Ising model on the trillium lattice, with J₁, J₄ and J₅

The infinite trillium lattice has sites (2,1,−1), (0,0,0), (−1,2,1), (1,−1,2), repeated with periods (4,0,0), (0,4,0) and (0,0,4), with metric R² = x² + y² + z². Each site has a spin σ = ±1, and H = Σ J σᵢσⱼ, counting each pair once, with couplings labelled by symmetry class.

class | R² | example | pairs per site
1 | 6 | (2,1,−1) to (0,0,0) | 3
4 | 22 | (0,0,0) to (−3,3,2) | 3
5 | 30 | (0,0,0) to (−5,2,1) | 6

Bound the ground-state energy per site, E₀, for (J₁, J₄, J₅) = (4, 2, −1), (4, 2, 1), (5, −3, 1) and (2, −1, 2).

With spatial averages C = ⟨σᵢσⱼ⟩, the energy per site is E = 3J₁C₁ + 3J₄C₄ + 6J₅C₅. An inequality that holds in every state of a small cluster can be averaged over all the cluster's symmetry images. That makes it a linear constraint on these moments in any configuration, periodic or not. Below, a, b, c, … are the values on a cluster's sites, in order, and brackets give the classes of their pairs. Each step adds a constraint that the last optimum violates, and minimizes E again. The steps were picked from a wider search, with the final certificate known.

For (4, 2, −1), E = 12C₁ + 6C₄ − 6C₅. Term by term, E ≥ −24 at the moments (C₁, C₄, C₅) = (−1, −1, 1).
On the triangle a (2,1,−1), b (0,0,0), c (−1,−2,1) [ab, bc in class 1; ac in 4], ⟨(a+b+c)²⟩ = 3 + 4C₁ + 2C₄ ≥ 1, as the sum is odd, so L₁ = 1 + 2C₁ + C₄ ≥ 0. It was −2 at the last optimum; now linear programming gives E ≥ −12 at (−1, 1, 1).
On the equilateral triangle a (−2,1,−1), b (0,0,0), c (−1,2,1) [all pairs in class 1], (a+b+c)² ≥ 1 gives L₂ = 1 + 3C₁ ≥ 0. It was −2, but (−1/3, −1/3, 1) still reaches −12.
On (4,0,0), (−1,−2,1), (1,3,2) [ac in 4; ab, bc in 5], (a−b+c)² ≥ 1 gives L₃ = 1 + C₄ − 2C₅ ≥ 0. It was −4/3; now E ≥ −8 at (−1/3, −1/3, 1/3).
The certificate is E + 8 = 3L₁ + 2L₂ + 3L₃, in which no term is negative. From above, a search of periodic cells suggests σ = −1 only where 2x + y + z ≡ 0, 1, 3 mod 8 (8-site cell). Per cell 16 of 24, 16 of 24 and 16 of 48 pairs are antiparallel, which matches the optimum, so E₀ = −8.
Relative to the ordering energy (a uniformly random configuration’s energy minus this one’s), 8, the gap went 200%, 50%, 50%, 0, and dropping one constraint reopens it to 25% (L₁), 50% (L₂) or 50% (L₃). For general couplings the multipliers are 3J₄ + 3J₅ on L₁, J₁ − 2J₄ − 2J₅ on L₂ and −3J₅ on L₃. Varying J₅ alone, the proof holds for −2 ≤ J₅ ≤ 0. Above 0 the structure is beaten by σ = −1 only where x ≡ 0 mod 2 (4-site cell), with moments (−1/3, −1/3, −1/3).

For (4, 2, 1), E = 12C₁ + 6C₄ + 6C₅. With L₁ to L₃, E ≥ −12 at (−1/3, −1/3, −1).
On the sites of L₃, (a+b+c)² ≥ 1 gives L₄ = 1 + C₄ + 2C₅ ≥ 0. It was −4/3; now E ≥ −8 at (−1/3, −1/3, −1/3).
The certificate is E + 8 = 3L₁ + 2L₂ + 3L₄. Take σ = −1 only where x ≡ 0 mod 2 (4-site cell). Per cell 8 of 12, 8 of 12 and 16 of 24 pairs are antiparallel, which matches the optimum, so E₀ = −8.
Relative to the ordering energy, 8, the gap went 50%, 0, and dropping one constraint reopens it to 25% (L₁), 50% (L₂) or 50% (L₄). As C₅ = −1/3 − (1/2)L₁ + (1/3)L₂ + (1/2)L₄, any configuration within ε of E₀ has −1/3 − (1/6)ε ≤ C₅ ≤ −1/3 + (1/6)ε.

For (5, −3, 1), E = 15C₁ − 9C₄ + 6C₅. With L₁ to L₄, E ≥ −20 at (−1/3, 1, −1).
On (2,1,−1), (0,0,0), (5,−1,2) [ab in 1; ac in 4; bc in 5], (b+c−a)² ≥ 1 gives L₅ = 1 − C₁ − C₄ + C₅ ≥ 0. It was −2/3; now E ≥ −16 at (−1/3, 1, −1/3).
On a (0,0,0), b (−5,−2,1), c (−2,1,3), d (0,4,0), e (3,2,−3) [bc, cd, de, ea in 4; ab in 5], one of a ≠ b, b = c, c = d, d = e, e = a must fail. Their failure rates obey (1 + C₅)/2 + 4(1 − C₄)/2 ≥ 1, or L₆ = 3 − 4C₄ + C₅ ≥ 0. It was −4/3; now E ≥ −44/3 at (−1/3, 5/9, −7/9).
On the tetrahedron a (0,0,0), b (2,−3,3), c (3,2,1), d (−2,1,−1) [da in 1; ab in 4; bc, cd in 5], one of a = b, b ≠ c, c ≠ d, d ≠ a must fail. Their failure rates obey (1 − C₄)/2 + 2(1 + C₅)/2 + (1 + C₁)/2 ≥ 1, or L₇ = 2 + C₁ − C₄ + 2C₅ ≥ 0. It was −4/9; now E ≥ −96/7 at (−1/3, 13/21, −11/21).
On (1,−1,−2), (4,0,0), (−1,2,1) [ab in a further class 2, with R² = 14; ac in 4; bc in 5], (b+c−a)² ≥ 1 gives 1 − C₄ + C₅ − C₂ ≥ 0. On a (1,3,−2), b (0,0,0), c (4,0,0), d (1,3,2), e (2,1,3) [de in 1; ab, bd, be, ce in 2; ad, bc in a further class 3, with R² = 16; ac, cd in 4; ae in 5], ⟨(a+b−c+d+e)²⟩ = 5 + 2C₁ − 4C₄ + 2C₅ + 4C₂ ≥ 1, so 2 + C₁ − 2C₄ + C₅ + 2C₂ ≥ 0. Adding these two with weights 2 and 1 cancels C₂ and leaves L₈ = 4 + C₁ − 4C₄ + 3C₅ ≥ 0. It was −8/21; now E ≥ −13 at (−1/3, 2/3, −1/3).
The certificate is E + 13 = (35/8)L₂ + (3/8)L₆ + (15/8)L₈. Take σ = −1 only where y − z ≡ 0, 1, 5, 6, 10, 12 mod 16 (16-site cell). Per cell 32 of 48, 8 of 48 and 64 of 96 pairs are antiparallel, which matches the optimum, so E₀ = −13.
Relative to the ordering energy, 13, the gap went 54%, 23%, 13%, 5.5%, 0, and dropping one constraint reopens it to 54% (L₂), 2.6% (L₆) or 5.5% (L₈). The simpler choice of σ = −1 only where x ≡ 0 mod 2 (4-site cell) has moments (−1/3, −1/3, −1/3), so the certificate's nonzero terms are L₆ = 4 and L₈ = 4, and it lies (3/8)·4 + (15/8)·4 = 9 above the lower bound.

For (2, −1, 2), E = 6C₁ − 3C₄ + 12C₅. With L₁ to L₈, E ≥ −11 at (−1/3, 1/3, −2/3).
On a (0,0,4), b (−2,1,−1), c (−1,6,1), d (4,4,0), e (5,−1,2) [ab, bc, cd, de, ea in class 5], one of a ≠ b, b ≠ c, c ≠ d, d ≠ e, e ≠ a must fail. Their failure rates obey 5(1 + C₅)/2 ≥ 1, or L₉ = 3 + 5C₅ ≥ 0. It was −1/3; now E ≥ −53/5 at (−1/3, 7/15, −3/5).
On a cluster of 19 sites, optimized weights (not listed), checked on all 2¹⁹ states, give L₁₀ = 271 + 162C₁ − 84C₄ + 315C₅ ≥ 0. It was −56/5; now E ≥ −51/5 at (−1/3, 1/3, −3/5).
The certificate is E + 51/5 = (1/14)L₂ + (3/20)L₉ + (1/28)L₁₀. Take σ = −1 only where z ≡ 0, 1, 3, 4, 7 mod 10 (20-site cell). Per cell 40 of 60, 24 of 60 and 96 of 120 pairs are antiparallel, and the moments are (−1/3, 1/5, −3/5), so −51/5 ≤ E₀ ≤ −49/5. The gap, (1/28)·(56/5) = 2/5, comes from L₁₀ = 56/5. The search did not close it.
Relative to the ordering energy, 49/5, the gap went 12%, 8.2%, 4.1%, and dropping one constraint widens it to 4.2% (L₂), 4.3% (L₉) or 8.2% (L₁₀). The simpler choice of σ = −1 only where y − z ≡ 0, 1, 5, 6, 10, 12 mod 16 (16-site cell) has moments (−1/3, 2/3, −1/3), so the certificate's nonzero terms are L₉ = 4/3 and L₁₀ = 56, and it lies (3/20)·(4/3) + (1/28)·56 = 11/5 above the lower bound.

The searches whose results were kept took 2 s.